Two electrons in He₄⁶⁺, with neighbouring nuclei 0.4 bohr apart

Nuclei of charges 2, 2, 2 and 2 are fixed with the last three 0.4 bohr from the first, in a plane at 120°. In atomic units and in the continuum, an electron has h = −∇²/2 − Σ Zₖ/rₖ. Bound the lowest level E of H = h₁ + h₂ + 1/r₁₂.

Final and intermediate bounds are rounded outwards (lower ones down, upper ones up). Gaps come from the printed bounds.

1. The united atom. Sharing the kinetic energy and the repulsion as 1/4, 1/4, 1/4, 1/4 makes H an average of ions of charge 8. Their bare ground state has ⟨r₁₂⟩ = 35/128, so Bazley's projection gives E ≥ −64 + min(128/35, 24) = −2112/35 ≥ −60.35.

2. The two lowest levels e₁ and e₂ of h. With K = (κ² − ∇²)/2, each 1/rₖ is K/κ on e^(−κrₖ) and at most K/(2κ) on its K-orthogonal complement (Coulomb Sturmians). In K's inner product their normalized overlap is S = (1 + κd)e^(−κd) at distance d. So h's nth level is at least −κ²/2 if Σ Zₖ + λₙ ≤ 2κ, where λₙ is the nth largest eigenvalue of SₖₗZₗ.
At κ = 5.69, S is at most 0.3365 (d = 0.4) and 0.0960 (d = 0.4√3), and λ₁ is at most the largest row sum with the weights 1, 0.68, 0.68, 0.68:
nucleus 1: 2 + 4.08·0.3365 ≤ 3.373
nuclei 2, 3 and 4: 2 + (2·0.3365 + 2.72·0.0960)/0.68 ≤ 3.374
As 8 + 3.374 ≤ 2·5.69, e₁ ≥ −5.69²/2 ≥ −16.19.
At κ = 5.14, S, rounded up by less than 0.001, is 0.392 and 0.130, and by interlacing λ₂ is at most the largest absolute row sum after subtracting 0.391 from every S:
nucleus 1: 2·0.609 + 6·0.001 = 1.224
nuclei 2, 3 and 4: 2·0.609 + 2·0.001 + 4·0.262 = 2.268
As 8 + 2.268 ≤ 2·5.14, e₂ ≥ −13.21. Without repulsion, E ≥ −2·16.19 = −32.38.

3. Projecting on the unknown orbital. With Δ = e₂ − e₁, the dipole sum rule limits each coordinate's variance in h's ground state to 1/(2Δ), so ⟨r₁₂⟩ ≤ √(3/Δ) for two electrons in it. Bazley's bound 2e₁ + min(√(Δ/3), Δ) rises with both levels, so their lower bounds may stand in.
E ≥ −2·16.19 + min(√(2.98/3), 2.98) ≥ −31.39.

4. A trial state. Put both electrons in (1 + s)e^(−s) at nucleus 1, with s = 5r. Its kinetic energy is (3/14)·5², its self-repulsion is (5373/12544)·5, and its potential is 5·v(s), with v = 1/s − (1/s + 19/14 + 5s/7 + s²/7)e^(−2s).
Charge 2 at the centre: v = 9/14.
Charge 6 at distance 0.4: s = 2 and v ≥ 0.42935.
So E ≤ (3/7)·5² − 10·(2·(9/14) + 6·0.42935) + (5373/12544)·5 ≤ −25.76.

Result: −31.39 ≤ E ≤ −25.76. Relative to the trial state's total binding, 25.76, the gaps are 134% (united atom), 25.7% (no repulsion) and 21.9% (sum rule). A Gaussian basis gives e₁ ≈ −14.28 and e₂ ≈ −7.81 (uncertified), with which step 3 would give −27.09.

Second case. Nuclei of charges 2, 2, 2 and 2 are fixed with the last three 0.6 bohr from the first, in a plane at 120°.

1. The united atom. As in the last case.

2. The two lowest levels e₁ and e₂ of h.
At κ = 5.33, S is at most 0.1715 (d = 0.6) and 0.0257 (d = 0.6√3), and λ₁ is at most the largest row sum with the weights 1, 0.63, 0.63, 0.63:
nucleus 1: 2 + 3.78·0.1715 ≤ 2.649
nuclei 2, 3 and 4: 2 + (2·0.1715 + 2.52·0.0257)/0.63 ≤ 2.648
As 8 + 2.649 ≤ 2·5.33, e₁ ≥ −5.33²/2 ≥ −14.21.
At κ = 5.07, S, rounded up by less than 0.001, is 0.193 and 0.033, and by interlacing λ₂ is at most the largest absolute row sum after removing nucleus 1:
nuclei 2, 3 and 4: 2 + 4·0.033 = 2.132
As 8 + 2.132 ≤ 2·5.07, e₂ ≥ −12.86. Without repulsion, E ≥ −2·14.21 = −28.42.

3. Projecting on the unknown orbital.
E ≥ −2·14.21 + min(√(1.35/3), 1.35) ≥ −27.75.

4. A trial state. Put both electrons in (1 + s)e^(−s) at nucleus 1, with s = 4r. Its kinetic energy is (3/14)·4², its self-repulsion is (5373/12544)·4, and its potential is 4·v(s), with v = 1/s − (1/s + 19/14 + 5s/7 + s²/7)e^(−2s).
Charge 2 at the centre: v = 9/14.
Charge 6 at distance 0.6: s = 2.4 and v ≥ 0.38118.
So E ≤ (3/7)·4² − 8·(2·(9/14) + 6·0.38118) + (5373/12544)·4 ≤ −20.01.

Result: −27.75 ≤ E ≤ −20.01. Relative to the trial state's total binding, 20.01, the gaps are 202% (united atom), 42.0% (no repulsion) and 38.7% (sum rule). A Gaussian basis gives e₁ ≈ −11.19 and e₂ ≈ −7.15 (uncertified), with which step 3 would give −21.22.